Which solvable potential comes closest to a sum of two powers?

In the continuum in three dimensions, H = −∇² + V(r) (ħ = 1, mass ½), with V(r) = r^(3/2) − 15/√r. With n radial nodes, bound the levels (n = 0, ℓ = 0), (n = 0, ℓ = 1), (n = 1, ℓ = 1) and (n = 2, ℓ = 0) by pointwise comparison with solvable potentials. Errors, in brackets, are relative to the kinetic energy.

Bounds are rounded outwards (lower ones down, upper ones up). Errors and the gap come from the printed numbers.

Let U be V plus the centrifugal term. If U − W ≥ c everywhere, min–max puts each level above c plus W's level, and U − W ≤ c puts it below. Each c is proved in interval arithmetic, for rounded parameters. Only some of the forms tried are listed. On each side the last is the best, leaving aside any that barely improves on a simpler one. Errors are measured from the middle of the node count's interval.

For n = 0, ℓ = 0, U = r^(3/2) − 15/√r, and a validated node count gives −15.700 < E < −15.699, with a kinetic energy near 5.88.
- The Coulomb form, W = s(s − 1)/r² − b/r, has the level −b²/(2n + 2s)². With s = 1 and b = 4.92: W = −4.92/r and U − W ≥ −11.165, tightest at r ≈ 0.40. Adding −(4.92/2)² ≈ −6.052 gives E ≥ −17.22 (26%).
- The Pöschl–Teller form, W = α²s(s − 1)/sinh²(αr) − α²b(b + 1) sech²(αr), has the level −α²(b − s − 2n)² if b > s + 2n. With α = 2.3, s = 0.79 and b = 1.48: W = −0.877611/sinh²(2.3r) − 19.416416 sech²(2.3r) and U − W ≥ −14.346, tightest at r ≈ 0.14 and 0.66. Adding −(2.3·0.69)² ≈ −2.519 gives E ≥ −16.87 (20%).
- From below, the search found no gain from moving s away from 1 in the Coulomb form.
- The oscillator form, W = s(s − 1)/r² + b²r², has the level b(4n + 2s + 1). With s = 1 and b = 3.34: W = 11.1556r² and U − W ≤ −22.784, tightest at r ≈ 0.67. Adding 3.34·3 ≈ 10.020 gives E ≤ −12.76 (50%).
- The trigonometric Rosen–Morse form, W = s(s − 1)α²/sin²(αr) − bα cot(αr), has the level −b²/(2n + 2s)² + α²(n + s)² inside a wall at π/α. With α = 1.4, s = 1.16 and b = 5.17: W = 0.363776/sin²(1.4r) − 7.238 cot(1.4r) and U − W ≤ −12.999, tightest at r ≈ 0.18 and 0.79. Adding 1.624² − (5.17/2.32)² ≈ −2.329 gives E ≤ −15.32 (6.5%).
- From above, the search found no gain from moving s away from 1 in the oscillator form.
The gap is 26%. This is how far the two best curves lie from U:
r | 0.13 | 0.28 | 0.54 | 0.89 | 1.3
probability inside r | 2% | 15% | 51% | 85% | 98%
Pöschl–Teller, below | 0.10 | 1.15 | 0.20 | 0.60 | 2.88
trigonometric Rosen–Morse, above | 0.33 | 0.18 | 0.11 | 0.03 | 0.90

For n = 0, ℓ = 1, U = r^(3/2) − 15/√r + 2/r², and a validated node count gives −9.2466 < E < −9.2465, with a kinetic energy near 4.71.
- Coulomb, with s = 2 and b = 8.49: W = 2/r² − 8.49/r and U − W ≥ −5.529, tightest at r ≈ 0.93. Adding −(8.49/4)² ≈ −4.505 gives E ≥ −10.04 (17%).
- Pöschl–Teller, with α = 0.8, s = 1.6 and b = 3.89: W = 0.6144/sinh²(0.8r) − 12.174144 sech²(0.8r) and U − W ≥ −6.095, tightest at r ≈ 0.53 and 1.4. Adding −(0.8·2.29)² ≈ −3.356 gives E ≥ −9.46 (4.5%).
- Oscillator, with s = 2 and b = 1.75: W = 2/r² + 3.0625r² and U − W ≤ −16.788, tightest at r ≈ 1.2. Adding 1.75·5 ≈ 8.750 gives E ≤ −8.03 (26%).
- Trigonometric Rosen–Morse, with α = 0.78, s = 2.27 and b = 8.55: W = 1.75395636/sin²(0.78r) − 6.669 cot(0.78r) and U − W ≤ −8.7636, tightest at r ≈ 0.54 and 1.5. Adding 1.7706² − (8.55/4.54)² ≈ −0.4116 gives E ≤ −9.175 (1.5%).

For n = 1, ℓ = 1, U = r^(3/2) − 15/√r + 2/r², and a validated node count gives −4.500 < E < −4.499, with a kinetic energy near 5.08.
- Coulomb, with s = 2 and b = 12.6: W = 2/r² − 12.6/r and U − W ≥ −2.023, tightest at r ≈ 1.4. Adding −(12.6/6)² ≈ −4.410 gives E ≥ −6.44 (38%).
- Pöschl–Teller, with α = 0.53, s = 1.52 and b = 6.93: W = 0.22202336/sinh²(0.53r) − 15.43683141 sech²(0.53r) and U − W ≥ −1.562, tightest at r ≈ 0.53 and 2.2. Adding −(0.53·3.41)² ≈ −3.266 gives E ≥ −4.83 (6.5%).
- Oscillator, with s = 2 and b = 1.07: W = 2/r² + 1.1449r² and U − W ≤ −12.352, tightest at r ≈ 2.1. Adding 1.07·9 ≈ 9.630 gives E ≤ −2.72 (35%).
- Trigonometric Rosen–Morse, with α = 0.63, s = 2.43 and b = 10.6: W = 1.37918781/sin²(0.63r) − 6.678 cot(0.63r) and U − W ≤ −6.606, tightest at r ≈ 2.3. Adding 2.1609² − (10.6/6.86)² ≈ 2.282 gives E ≤ −4.32 (3.5%).

For n = 2, ℓ = 0, U = r^(3/2) − 15/√r, and a validated node count gives −3.248 < E < −3.247, with a kinetic energy near 5.47.
- Coulomb, with s = 1 and b = 12.6: W = −12.6/r and U − W ≥ −2.023, tightest at r ≈ 1.4. Adding −(12.6/6)² ≈ −4.410 gives E ≥ −6.44 (58%).
- Pöschl–Teller, with α = 0.77, s = 0.68 and b = 6.12: W = −0.12901504/sinh²(0.77r) − 25.83526176 sech²(0.77r) and U − W ≥ −3.57, tightest at r ≈ 0.15 and 2.2. Adding −(0.77·1.44)² ≈ −1.229 gives E ≥ −4.80 (28%).
- Oscillator, with s = 1 and b = 0.942: W = 0.887364r² and U − W ≤ −11.074, tightest at r ≈ 2.4. Adding 0.942·11 ≈ 10.362 gives E ≤ −0.71 (46%).
- Trigonometric Rosen–Morse, with α = 0.69, s = 1.43 and b = 8.34: W = 0.29275389/sin²(0.69r) − 5.7546 cot(0.69r) and U − W ≤ −6.723, tightest at r ≈ 0.28 and 2.6. Adding 2.3667² − (8.34/6.86)² ≈ 4.1232 gives E ≤ −2.59 (12%).

By these comparisons, the step from (n = 1, ℓ = 1) up to (n = 2, ℓ = 0) is between −0.5 and 2.3, which leaves their order open.